Young-diagram inequalities for an SU(3) strip with two sites, one square and four pentagons per cell

For each n ∈ ℤ, the sites aₙ and bₙ have three states (colours), P swaps two sites, and

H = Σₙ [P(aₙ, aₙ₊₁) + 2 [P(aₙ, bₙ₊₁) + P(bₙ, aₙ₊₂) + P(bₙ, bₙ₊₂)]].

Bound the ground-state energy per cell, e, in exact rationals.

Bounds are rounded outwards (lower ones down, upper ones up), but values after ≈ are rounded to the nearest. The gap and percentages come from the printed bounds.

Averaged over n, let x = ⟨P(aₙ, aₙ₊₁)⟩, y = ⟨P(aₙ, bₙ₊₁) + P(bₙ, aₙ₊₂)⟩/2 and z = ⟨P(bₙ, bₙ₊₂)⟩, so that e = x + 4y + 2z. A block here is two groups of sites, with one coupling inside each and one between them. The sum P(A) of all swaps in a group equals Σ(column − row) over the boxes of its Young diagram, which has at most three rows and is written by row lengths. The swaps across are P(A; B) = P(A ∪ B) − P(A) − P(B), and α⊗β → γ gives the diagrams of A, B and A ∪ B. A block's lowest level, averaged over its images under the lattice's symmetries, is a linear inequality on the means, and a linear program combines these.

Single bonds give x ≥ −1, y ≥ −1 and z ≥ −1, so e ≥ −1 − 4 − 2 = −7. Such blocks of three gain nothing in x, y and z alone.

Blocks of four sites:
- P(b₁, a₂; a₃, b₃) is least for [11]⊗[2] → [211], at −2 + 1 − 1 = −2, tied with [2]⊗[11] → [211] and [2]⊗[2] → [22], so x + 2y + z ≥ −2 (the last optimum had −4).
- P(a₁, a₄, b₄; b₂) is least for [21]⊗[1] → [211], at −2 − 0 = −2, so 2y + z ≥ −2 (was −3).
Then e = (x + 2y + z) + (2y + z) ≥ −2 − 2 = −4. An optimal point is x = 0, y = −2/3, z = −2/3. Such blocks of five or six gain nothing in x, y and z alone.

All two-group blocks of up to six among nine consecutive sites (ordered a₁, b₁, a₂, …), with 12 unknowns, give e ≥ −423/107 ≈ −3.9533 from 8 inequalities, a separate certificate that is not printed.

From above, take products of antisymmetrized blocks. A swap is −1 inside one, and between blocks its mean is the chance of equal colours. Periods of 1, 2, 3 and 4 cells were searched.
- Single sites, repeated every three cells: give colour 1 to a₁, b₁, colour 2 to a₂, b₂ and colour 3 to a₃, b₃. Then x = 0, y = 0 and z = 0, so e ≤ 0.
- Pairs, repeated every four cells: antisymmetrize a₂b₃ in colours {1, 2} and b₂a₄ in colours {1, 2}; give colour 1 to a₃ and colour 3 to a₁, b₁, b₄. Then x = (2×0 + 2×1/2)/4 = 1/4, y = (6×0 − 2×1)/8 = −1/4 and z = 0, so e ≤ −3/4 = −0.75.
- Up to three sites, repeated every four cells: antisymmetrize a₁b₂a₄ in a singlet, b₁a₂b₃ in a singlet and a₃b₄ in colours {1, 2}. Then x = 1/3, y = (−4×1 + 4×1/3)/8 = −1/3 and z = (−1 + 3×1/3)/4 = 0, so e ≤ −1.

Numerically, weighted clusters of 9 sites certify e ≥ −3.628 (0.9 s), and a matrix-product state of bond dimension 32 certifies e ≤ −2.331 (3 s). The gap between the rational bounds −423/107 (from all two-group blocks) and −1 is 2.95, about 63% of the best upper bound's depth below the infinite-temperature energy of 7/3.

The matrix-product state has x = −0.071, y = −0.478 and z = −0.174 (uncertified).

With coupling J on the y and z bonds, e = x + 2Jy + Jz. Leaving out the uncoupled pairs, the inequalities above give:

J | optimal x, y, z | e ≥
0 to 1 | −1, 0, −1 | −1 − J
1 to 4 | 0, −1, 0 | −2J